Temple's bound with a proved gap for a C₈H₈ dianion with one triangle in the Hubbard model

The neutral parent is C₈H₈, with the SMILES C=CC(C=C)=C1C=C1. Its eight carbons, numbered in that order, have one π orbital each, and the eight bonds are 1–2–3–4–5, 6–7–8, 3–6 and 6–8. The Hamiltonian is H = −t Σ hᵢⱼ + U Σ nᵢ↑nᵢ↓, where hᵢⱼ = Σσ (c†ᵢσ cⱼσ + h.c.) hops along a bond. Here t = 1 and U = 0.5, so energies are in units of t.

With 10 π electrons and total spin 0, this finite lattice model has 1,176 multiplets, with energies E₀ ≤ E₁ ≤ …. We bound E₀ from both sides, using only products of the Hamiltonian with vectors.

Bounds are rounded outwards: lower ones (including Temple's ρ) down, and upper ones (the mean energies) up. Differences and percentages come from the printed numbers.

Temple's inequality says that a state with mean energy m and variance σ² gives E₀ ≥ m − σ²/(ρ − m), provided that m < ρ ≤ E₁. It follows from ⟨(H − E₀)(H − ρ)⟩ ≥ 0. A Ritz value for E₁ is an upper bound, so it can't serve as ρ. But the repulsion is positive, so no level Eⱼ falls as U grows, and at U = 0 all are known. The Hückel levels are −2.3163, −1.5794, −1, −0.1346, 1 (three times) and 2.0303. Listing their occupations from the lowest up, the free singlets begin:

level | occupations | energy
E₀–E₅ | 222211, 2222101, 22222, … | −8.0606
E₆–E₈ | 22221001, 22220101, 22220011 | −7.0303
E₉–E₁₆ | 222121, 2221201, 2221111, … | −6.9260
E₁₇–E₂₄ | 221221, 2212201, 2212111, … | −6.0606

The free E₁ gives ρ = −8.061, but at U = 0.5 the best trial state has m = −6.585969, which is above it. So start from E₁₇ ≥ −6.061 and raise U in steps, with the start and the steps planned from the numerical low spectrum up to the final U. Eⱼ ≥ x means that at most j levels lie below x, so finding i of them in a window under x leaves at most j − i below the window, there and at all larger U. Residuals verify each value to 10⁻⁴ (<0.01 s in all, without the planning).

U | known | eigenvalues found below that | conclusion
0.25 | E₁₇ ≥ −6.061 | −6.0660, −6.0949, −6.0994, −6.1202, −6.1265, −6.1307, −6.1811, −6.1961, −6.1987, −6.2118, −6.2840 | E₆ ≥ −6.285
0.5 | E₆ ≥ −6.285 | −6.3502, −6.4119, −6.4565, −6.5317, −6.5368 | E₁ ≥ −6.537

So ρ = −6.537 is valid at U = 0.5, whereas such a chain from E₆ is estimated to end near −7.29. The trial states are Lanczos vectors grown from the best combination of the six lowest free singlets, which has Σ⟨nᵢ↑nᵢ↓⟩ = 3.012, and so m ≈ −8.0606 + 0.5×3.012. The tridiagonal matrix begins with −6.55, −1.64, −1.63, −0.78, 1.80 on its diagonal and 0.34, 2.09, 2.44, 3.31 beside it. Lehmann's bound is Temple's for the vector of the same Krylov space that makes it highest. Widths are shares of the 0.0315 that m gains in all.

Lanczos steps | m ≥ E₀ | σ² | ρ − m | Temple | width | Lehmann | width
0 | −6.5545 | 0.116 | 0.0175 | −13.2 | 21097% | −13.2 | 21097%
1 | −6.578 | 0.0207 | 0.041 | −7.09 | 1625% | −7.02 | 1403%
2 | −6.5831 | 0.00740 | 0.0461 | −6.75 | 530% | −6.70 | 371%
3 | −6.584 | 0.00427 | 0.047 | −6.675 | 289% | −6.634 | 159%
4 | −6.585 | 0.00173 | 0.048 | −6.622 | 117% | −6.606 | 67%
6 | −6.5859 | 0.000120 | 0.0489 | −6.5884 | 7.9% | −6.5877 | 5.7%
8 | −6.585969 | 0.0000066 | 0.048969 | −6.58611 | 0.45% | −6.586067 | 0.31%

Taking E₀ ≈ −6.585969, after two steps the upper bound is off by 0.0029 and Temple's by 0.16. The inequality allows the admixed states to sit at ρ, 0.0490 above E₀, while their typical excitation energy σ²/(m − E₀) is 0.00740/0.0029 ≈ 2.6. Temple's last bound is −6.58611, and Lehmann's best gives −6.586067 ≤ E₀ ≤ −6.585969. This singlet is nondegenerate, with the next at least 0.048969 higher.